He⁺ in a slab of width 21 and in an electric field of 0.01, m = 2: a lower bound from the local energy, built term by term

An electron moves at distance r from a nucleus of charge 2 fixed at the origin. An electric field of 0.01 is parallel to z. A hard wall confines it to −6 ≤ z ≤ 15. E is the lowest level with angular momentum 2 about the z axis. In atomic units
  H = −∇²/2 + V, with V = z/100 − 2/r.
A large variational calculation gives E ≈ −0.220780 (computed). The task is to prove a lower bound without a basis set.

The configurations are |z| ≤ r with −6 ≤ z ≤ 15. The lowest state is unique and has no nodes beyond those that its symmetry forces, so it is χ times a function of r and z, where χ = (x + iy)². As ∇²χ = 0, ∇²(χf) = χΔf, where Δf = ∇²f + 2∇χ·∇f/χ. Then
  |∇r|² = 1, |∇z|² = 1, ∇r·∇z = z/r, Δr = 6/r, Δz = 0.

The local energy of φ = χ exp(−S) is
  W = Hφ/φ = V + ΔS/2 − |∇S|²/2.
For any state ψ of this form, integration by parts gives ⟨ψ|H − W|ψ⟩ = ∫|∇ψ − ψ∇φ/φ|²/2 ≥ 0, so E ≥ inf W (Barta's inequality). Here S must be finite inside the region. It may have cusps, but no kink across a surface, which would add a delta function to W. W is concave in the coefficients of S, so optimizing them is a convex problem with one constraint for each configuration, and only a few constraints are active. Adding a multiple of f to S changes W at the rate Δf/2 − ∇S·∇f. It can raise the best bound by at most its coefficient times the sum of these rates, weighted by the active constraints' Lagrange multipliers. Limits are for ε → 0⁺. Where W diverges, the constraint is that its leading coefficient is not negative, and the rates are those of that coefficient. The rates use the printed coefficients. Multipliers and optimized values are only computed. The multipliers add up to 1, apart from those where W diverges, and negligible ones are left out. “Proved” means that W ≥ the bound, with its denominators cleared, was verified rigorously for all configurations by Bernstein subdivision. Proved bounds are rounded down, and the gaps and their percentages come from the bounds and E as printed.

Start with S = αr + βz + γ ln(6 + z) + δ ln(15 − z), for which
  W = (3α − 2)/r − α²/2 + z/100 − δ/(2(15 − z)²) − γ/(2(6 + z)²) − (β − δ/(15 − z) + γ/(6 + z))²/2 − αz(β − δ/(15 − z) + γ/(6 + z))/r.
With δ = 0, γ = −0.17, β = 0.09 and α = 0.671, E ≥ −0.248 is proved, which leaves a gap of 0.027 to the computed E.
At the optimum, the active constraints are:
  (1) r = 1/ε + 3.4, z = −3.4 (far away, at 90° to +z): multiplier 0.5
  (2) r = 4.8, z = −4.8 (along −z): multiplier 0.26
  (3) r = 1.36, z = 1.36 (along +z): multiplier 0.24
  (4) r = 15, z = 15 − ε (at the wall, along +z): ε²W → −δ²/2 − δ/2, multiplier 0.0048
Constraint (1) lies on r = 1/ε − z, where
  W → −α²/2 + z/100 − δ/(2(15 − z)²) − γ/(2(6 + z)²) − (β − δ/(15 − z) + γ/(6 + z))²/2.

Each new term comes from a scan of simple ones, with constants sized from the variational wave function. Every candidate in turn is added, with all the coefficients roughly optimized, and one is picked by how much of the gap it closes, with a penalty for a long Δf. The other candidates shown are sampled afterwards, favouring those that gain, but leaving out any that beat it or nearly tie. Pairs of the candidates shown are tried too, though some may be skipped. A pair is kept only if it looks clearly better than those tried that include the term picked and have no tiny coefficient. The search also tries dropping a term that it added earlier, or changing any constant in it. These tries are reported only when they are adopted.

Round 1. About 55 candidates are tried for a term ηf, including these:
  f = z/(10 + r²), Δf = 8r²z/(10 + r²)³ − 18z/(10 + r²)².
  f = ln(5 + r), Δf = 6/(r(5 + r)) − 1/(5 + r)².
  f = 1/(5 + r − z), Δf = −6/(r(5 + r − z)²) + 4/(5 + r − z)³ − 4z/(r(5 + r − z)³).
  f = z²/(5 + r), Δf = 2/(5 + r) − 10z²/(r(5 + r)²) + 2z²/(5 + r)³.
  f = z²/(100 + r²), Δf = 2/(100 + r²) − 22z²/(100 + r²)² + 8r²z²/(100 + r²)³.
  f = ln(20 + r − z), Δf = 6/(r(20 + r − z)) − 2/(20 + r − z)² + 2z/(r(20 + r − z)²).
With all the coefficients optimized again:
  f | rates at (1), (2), (3), (4) | weighted sum | best η | bound
  z/(10 + r²) | 0, 0.019, −0.12, 0 | −0.024 | −0.45 | −0.2419
  ln(5 + r) | 0, −0.015, 0.22, 0 | 0.049 | 0.67 | −0.2399
  1/(5 + r − z) | 0, 0.0051, −0.088, 0 | −0.020 | −2.3 | −0.2299
  z²/(5 + r) | 0, −0.66, −0.29, 0 | −0.24 | −0.13 | −0.2319
  z²/(100 + r²) | 0, −0.053, −0.011, 0 | −0.016 | −1.9 | −0.2311
  ln(20 + r − z) | 0, −0.030, 0.11, 0 | 0.019 | 2.7 | −0.2280
Keep ln(20 + r − z), so that S = αr + βz + γ ln(6 + z) + δ ln(15 − z) + η ln(20 + r − z).
With η = 2.7, δ = 0, γ = −0.1, β = 0.198 and α = 0.554, E ≥ −0.2283 is proved, which leaves a gap of 0.0075.
At the optimum, the active constraints are:
  (1) r = 4, z = 0.8 (at 78° to +z): multiplier 0.65
  (2) r = 6.9, z = −3.5 (at 120° to +z): multiplier 0.24
  (3) r = 4.5, z = −4.5 (along −z): multiplier 0.11
  (4) r = 15, z = 15 − ε (at the wall, along +z): ε²W → −δ²/2 − δ/2, multiplier 0.00043
Constraint (3) lies on r = −z, where
  W = (2 − 3α)/z + z/100 − 3η/(2z(10 − z)) − η/(2(10 − z)²) − δ/(2(15 − z)²) − γ/(2(6 + z)²) − (α − β + η/(10 − z) + δ/(15 − z) − γ/(6 + z))²/2.

Round 2. About 50 candidates are tried for a term ζf, including these:
  f = ln(100 + r² − z²), Δf = 12/(100 + r² − z²) − 4r²/(100 + r² − z²)² + 4z²/(100 + r² − z²)².
  f = z⁴/(2 + r), Δf = 12z²/(2 + r) − 14z⁴/(r(2 + r)²) + 2z⁴/(2 + r)³.
  f = z³/(5 + r), Δf = 6z/(5 + r) − 12z³/(r(5 + r)²) + 2z³/(5 + r)³.
  f = z³/r², Δf = 6z/r² − 18z³/r⁴.
  f = z⁴/(2 + r)², Δf = 12z²/(2 + r)² − 28z⁴/(r(2 + r)³) + 6z⁴/(2 + r)⁴.
  f = rz, Δf = 8z/r. It makes ε²W → −ζ²/2 at r = 1/ε, z = 0, so ζ = 0.
  f = ln(20 + r + z), Δf = 6/(r(20 + r + z)) − 2/(20 + r + z)² − 2z/(r(20 + r + z)²).
With all the coefficients optimized again:
  f | rates at (1), (2), (3), (4) | weighted sum | best ζ | bound
  ln(100 + r² − z²) | 0.0051, −0.0082, 0.06, 0 | 0.0079 | 0.34 | −0.2262
  z⁴/(2 + r) | 0.56, 2.8, −23, 0 | −1.5 | −0.00020 | −0.2279
  z³/(5 + r) | 0.22, −0.035, 3.1, 0 | 0.48 | 0.0022 | −0.2272
  z³/r² | 0.12, −0.011, 1.9, 0 | 0.28 | 0.0026 | −0.2275
  z⁴/(2 + r)² | 0.092, 0.27, −4.5, 0 | −0.37 | −0.0016 | −0.2278
  ln(20 + r + z) | −0.0074, 0.0027, 0.033, 0 | −0.00053 | −0.84 | −0.2276
Keep ln(100 + r² − z²), so that S = αr + βz + γ ln(6 + z) + δ ln(15 − z) + η ln(20 + r − z) + ζ ln(100 + r² − z²).
With ζ = 0.35, η = 2.8, δ = −0.3, γ = −0.26, β = 0.208 and α = 0.527, E ≥ −0.2264 is proved, which leaves a gap of 0.0056.
At the optimum, the active constraints are:
  (1) r = 4.54, z = 0.42 (at 85° to +z): multiplier 0.69
  (2) r = 8, z = −2.4 (at 107° to +z): multiplier 0.19
  (3) r = 4.5, z = −4.5 (along −z): multiplier 0.11
  (4) r = 0.4, z = 0.2 (at 60° to +z): multiplier 0.009
  (5) r = 14, z = 14 (along +z): multiplier 0.001
Constraint (5) lies on r = z, where
  W = (60α + 3η − 40)/(20z) + 3ζ/50 + z/100 − δ/(2(15 − z)²) − γ/(2(6 + z)²) − (α + β − δ/(15 − z) + γ/(6 + z))²/2.

Round 3. About 50 candidates are tried for a term κf, including these:
  f = z/(30 + r²), Δf = 8r²z/(30 + r²)³ − 18z/(30 + r²)².
  f = z³/(20 + r)³, Δf = 6z/(20 + r)³ − 36z³/(r(20 + r)⁴) + 12z³/(20 + r)⁵.
  f = z⁴/(2 + r).
  f = ln(2 + r + z), Δf = 6/(r(2 + r + z)) − 2/(2 + r + z)² − 2z/(r(2 + r + z)²).
With all the coefficients optimized again:
  f | rates at (1), (2), (3), (4), (5) | weighted sum | best κ | bound
  z/(30 + r²) | −0.00280, 0.000282, 0.0158, −0.0145, 0.00181 | −0.00027 | −0.42 | −0.2261
  z³/(20 + r)³ | 0.000080, −0.00023, 0.0023, 0.000063, −0.010 | 0.00026 | 6.9 | −0.2247
  z⁴/(2 + r) | 0.16, 2.7, −26, 0.090, −540 | −2.8 | −0.00061 | −0.2253
  ln(2 + r + z) | −0.044, −0.030, 0.33, 2.3, −0.063 | 0.021 | 0.045 | −0.2258
Keep z³/(20 + r)³, so that S = αr + βz + γ ln(6 + z) + δ ln(15 − z) + η ln(20 + r − z) + ζ ln(100 + r² − z²) + κz³/(20 + r)³.
With κ = 7, ζ = 0.34, η = 2.9, δ = −0.1, γ = −0.39, β = 0.246 and α = 0.522, E ≥ −0.2249 is proved, which leaves a gap of 0.0041.
At the optimum, the active constraints are:
  (1) r = 5.36, z = −0.44 (at 95° to +z): multiplier 0.8298
  (2) r = 4.5, z = −4.5 (along −z): multiplier 0.09
  (3) r = 4.5, z = 4.5 (along +z): multiplier 0.05
  (4) r = 0.7, z = 0.2 (at 73° to +z): multiplier 0.03
  (5) r = 14, z = 14 (along +z): multiplier 0.0002

Round 4. About 45 candidates are tried for a term νf, including these:
  f = z³/(5 + r)³, Δf = 6z/(5 + r)³ − 36z³/(r(5 + r)⁴) + 12z³/(5 + r)⁵.
  f = z⁴/(2 + r)².
  f = z³/(2 + r)³, Δf = 6z/(2 + r)³ − 36z³/(r(2 + r)⁴) + 12z³/(2 + r)⁵.
  f = z⁴/(20 + r)², Δf = 12z²/(20 + r)² − 28z⁴/(r(20 + r)³) + 6z⁴/(20 + r)⁴.
  f = z⁴/(2 + r).
With all the coefficients optimized again:
  f | rates at (1), (2), (3), (4), (5) | weighted sum | best ν | bound
  z³/(5 + r)³ | −0.0012, 0.048, −0.050, 0.0029, −0.035 | 0.00090 | no gain (meaning under about 1% of what is left to gain)
  z⁴/(2 + r)² | 0.021, −5.1, −5.4, 0.030, −25 | −0.72 | −0.0029 | −0.2238
  z³/(2 + r)³ | −0.0033, 0.16, −0.16, 0.026, −0.044 | 0.0044 | no gain
  z⁴/(20 + r)² | 0.0018, −0.27, −0.30, 0.00054, −6.7 | −0.039 | −0.030 | −0.2241
  z⁴/(2 + r) | 0.16, −28, −30, 0.084, −480 | −4.0 | −0.00036 | −0.2240
Keep z⁴/(2 + r)², so that S = αr + βz + γ ln(6 + z) + δ ln(15 − z) + η ln(20 + r − z) + ζ ln(100 + r² − z²) + κz³/(20 + r)³ + νz⁴/(2 + r)².
With ν = −0.003, κ = 9, ζ = 0.4, η = 3.3, δ = 0, γ = −0.55, β = 0.292 and α = 0.503, E ≥ −0.224 is proved, which leaves a gap of 0.0032.
At the optimum, the active constraints are:
  (1) r = 5.5, z = −1.8 (at 109° to +z): multiplier 0.56
  (2) r = 5.1, z = 2.2 (at 64° to +z): multiplier 0.37
  (3) r = 4.6, z = −4.6 (along −z): multiplier 0.04
  (4) r = 0.7, z = −0.7 (along −z): multiplier 0.03
  (5) r = 15, z = 15 − ε (at the wall, along +z): ε²W → −δ²/2 − δ/2, multiplier 0.00092

Round 5. About 45 candidates are tried for a term τf, including these:
  f = z²/(5 + r).
  f = ln(2 + r), Δf = 6/(r(2 + r)) − 1/(2 + r)².
  f = z³/r².
  f = ln(30 + r² − z²), Δf = 12/(30 + r² − z²) − 4r²/(30 + r² − z²)² + 4z²/(30 + r² − z²)².
  f = ln(10 + z²), Δf = 2/(10 + z²) − 4z²/(10 + z²)².
  f = z²/r, Δf = 2/r − 8z²/r³.
  f = z²/(20 + r)², Δf = 2/(20 + r)² − 20z²/(r(20 + r)³) + 6z²/(20 + r)⁴.
With all the coefficients optimized again:
  f | rates at (1), (2), (3), (4), (5) | weighted sum | best τ | bound
  z²/(5 + r) | 0.036, −0.068, −0.69, −0.073, 0 | −0.035 | −0.041 | −0.2233
  ln(2 + r) | −0.022, −0.027, −0.031, 1.3, 0 | 0.015 | 0.18 | −0.2231
  z³/r² | −0.12, 0.022, 2.1, 9.2, 0 | 0.30 | 0.00044 | −0.2238
  ln(30 + r² − z²) | −0.025, −0.0093, 0.2, 0.2, 0 | −0.0034 | −0.041 | −0.2237
  ln(10 + z²) | −0.0043, −0.085, −0.24, 0.0035, 0 | −0.043 | −0.061 | −0.2227
  z²/r | 0.069, −0.13, −1.4, −4.9, 0 | −0.21 | −0.0072 | −0.2236
  z²/(20 + r)² | 0.00058, −0.0011, −0.011, −0.00041, 0 | −0.00053 | −2.7 | −0.2232
Keep ln(10 + z²), so that S = αr + βz + γ ln(6 + z) + δ ln(15 − z) + η ln(20 + r − z) + ζ ln(100 + r² − z²) + κz³/(20 + r)³ + νz⁴/(2 + r)² + τ ln(10 + z²).
With τ = −0.06, ν = −0.013, κ = 14, ζ = 0.32, η = 2.5, δ = −0.54, γ = −0.827, β = 0.2644 and α = 0.542, E ≥ −0.22279 is proved, which leaves a gap of 0.0020.
The search went further, but those steps are left out, as each gained little or was not proved.

In all, S = 0.542r + 0.2644z − 0.827 ln(6 + z) − 0.54 ln(15 − z) + 2.5 ln(20 + r − z) + 0.32 ln(100 + r² − z²) + 14z³/(20 + r)³ − 0.013z⁴/(2 + r)² − 0.06 ln(10 + z²)
gives E ≥ −0.22279. The gap is 7.4% of the first one. Optimized, all the terms give −0.2227, and leaving out one that was added earlier would give:
  without ln(20 + r − z): −0.2280
  without ln(100 + r² − z²): −0.2241
  without z³/(20 + r)³: −0.2247
  without z⁴/(2 + r)²: −0.2244